Testing second-order perturbation theory for a three-term power-law potential in three dimensions

(a) A particle in three dimensions has H = −∇² + V with V = r²/10 + 2r/5 − 6/r (ħ²/2m = 1). E₀ is its lowest energy with angular momentum ℓ = 2. Let C be the energy through second order in P = r²/10 + 2r/5. First order is too high and the second-order term is negative, which suggests E₀ ≥ C. Prove or refute this.
(b) As in (a), with V = r²/10 + 2r/5 − 12/r.

Bounds are rounded outwards (lower ones down, upper ones up), and in the proof C is rounded towards E₀. Gaps and percentages come from the rounded numbers as printed.

(a) Writing ψ = r²Yf(r), with Y a spherical harmonic, makes f a radial function in 7 dimensions, with ∇²f = f″ + 6f′/r and weight r⁶.

Without P the state is φ = e^(−r), at energy −1. Averaging over the normalized φ², ⟨rⁿ⁺¹⟩/⟨rⁿ⟩ = (n + 7)/2, so ⟨r⟩ = 7/2, ⟨r²⟩ = 14, ⟨r³⟩ = 63, ⟨r⁴⟩ = 315 and ⟨r⁵⟩ = 3465/2. Then the first order is ⟨r²/10 + 2r/5⟩ = 7/5 + 7/5 = 14/5. The correction gφ solves −∇²g + 2g′ = −r²/10 − 2r/5 + 14/5, and matching powers gives g = −r³/60 − r²/5. The second order is
  ⟨g(P − 14/5)⟩ = ⟨−r⁵/600 − 2r⁴/75 − r³/30 + 14r²/25⟩ = −231/80 − 42/5 − 21/10 + 196/25 = −2219/400
so C = −1 + 14/5 − 2219/400 = −1499/400 < −3.74.

For real W(r), integrating ‖f′ + Wf‖² by parts gives H = A†A + U, with A = d/dr + W and U = V + div W − W², where div W = W′ + 6W/r (it is enough to treat f that vanish near r = 0). As A†A ≥ 0, E₀ ≥ inf U, and a number lies under U if the difference can be written with no negative term. With W = a, U = r²/10 + 2r/5 − a² + (6a − 6)/r, and inf U is largest near a = 1.52. For W = 3/2,
  div W = 9/r and W² = 9/4
  U = r²/10 + 2r/5 − 9/4 + 3/r
  r(U − 2/5) = r³/10 + 2r²/5 − 53r/20 + 3 = (1/10)r(r − 7/4)² + (3/4)(r − 2)² + 7r/160 ≥ 0
so E₀ ≥ 2/5 = 0.4. That exceeds C, so the claim is true here.

Upper bound. The mean energy of any trial state is at least E₀. Take f = φ = r^(3/4) e^(−2r), so that f′/φ = 3/(4r) − 2. Averaging over the normalized φ², ⟨rⁿ⁺¹⟩/⟨rⁿ⟩ = (2n + 17)/8, so ⟨1/r²⟩ = 64/195, ⟨1/r⟩ = 8/15, ⟨r⟩ = 17/8 and ⟨r²⟩ = 323/64. Then
  kinetic = ⟨4 − 3/r + 9/(16r²)⟩ = 4 − 8/5 + 12/65 = 168/65
  potential = ⟨r²/10 + 2r/5 − 6/r⟩ = 323/640 + 17/20 − 16/5 = −1181/640
and E₀ ≤ 168/65 − 1181/640 = 6151/8320 < 0.74.

So 0.40 ≤ E₀ ≤ 0.74, a gap of 14% of the kinetic energy (2.51). Numerically (uncertified) E₀ ≈ 0.727. On the same scale the lower bound misses it by 13%, and the upper by 0.52%. C ≈ −3.748 lies below the numerical E₀ by 178% of that scale.

(b) Without P the state is φ = e^(−2r), at energy −4. Averaging over the normalized φ², ⟨rⁿ⁺¹⟩/⟨rⁿ⟩ = (n + 7)/4, so ⟨r⟩ = 7/4, ⟨r²⟩ = 7/2, ⟨r³⟩ = 63/8, ⟨r⁴⟩ = 315/16 and ⟨r⁵⟩ = 3465/64. Then the first order is ⟨r²/10 + 2r/5⟩ = 7/20 + 7/10 = 21/20. The correction gφ solves −∇²g + 4g′ = −r²/10 − 2r/5 + 21/20, and matching powers gives g = −r³/120 − 3r²/40. The second order is
  ⟨g(P − 21/20)⟩ = ⟨−r⁵/1200 − 13r⁴/1200 − 17r³/800 + 63r²/800⟩ = −231/5120 − 273/1280 − 1071/6400 + 441/1600 = −3843/25600
so C = −4 + 21/20 − 3843/25600 < −3.100.

With W = br + a, U = (1/10 − b²)r² + (2/5 − 2ab)r + 7b − a² + (6a − 12)/r, and inf U is largest near a = 2.00 and b = 0.158. For W = r/6 + 2,
  div W = 7/6 + 12/r and W² = r²/36 + 2r/3 + 4
  U = 13r²/180 − 4r/15 − 17/6
  U + 77/25 = 13r²/180 − 4r/15 + 37/150 = (13/180)(r − 24/13)² + 1/1950 ≥ 0
so E₀ ≥ −77/25 = −3.08. That exceeds C, so the claim is true here.

Upper bound. The state f = e^(−ar) has ⟨rⁿ⁺¹⟩/⟨rⁿ⟩ = (n + 7)/(2a), and kinetic energy a². So ⟨H⟩ = a² + 7/(5a²) + 7/(5a) − 4a, which has a minimum near a = 2.26, and a = 9/4 gives E₀ ≤ 81/16 + 112/405 + 28/45 − 9 = −19691/6480 < −3.038.

A more flexible state does better. Take f = (1 + 7r/8)φ with φ = e^(−21r/8), so that f′/φ = −147r/64 − 7/4. Averaging over the normalized φ², ⟨rⁿ⁺¹⟩/⟨rⁿ⟩ = 4(n + 7)/21, so ⟨1/r⟩ = 7/8, ⟨r⟩ = 4/3, ⟨r²⟩ = 128/63, ⟨r³⟩ = 512/147 and ⟨r⁴⟩ = 20480/3087. Then
  norm = ⟨49r²/64 + 7r/4 + 1⟩ = 14/9 + 7/3 + 1 = 44/9
  kinetic = ⟨21609r²/4096 + 1029r/128 + 49/16⟩ = 343/32 + 343/32 + 49/16 = 49/2
  potential = ⟨49r⁴/640 + 77r³/160 + 4r²/5 − 703r/80 − 21 − 12/r⟩ = 32/63 + 176/105 + 512/315 − 703/60 − 21 − 21/2 = −5517/140
and E₀ ≤ (49/2 − 5517/140)/(44/9) = −18783/6160 < −3.049.

So −3.080 ≤ E₀ ≤ −3.049, a gap of 0.61% of the kinetic energy (5.07). Numerically (uncertified) E₀ ≈ −3.0509. On the same scale the lower bound misses it by 0.57%, and the upper bounds −3.038 and −3.049 by 0.25% and 0.037%. C ≈ −3.1001 lies below the numerical E₀ by 0.97% of that scale.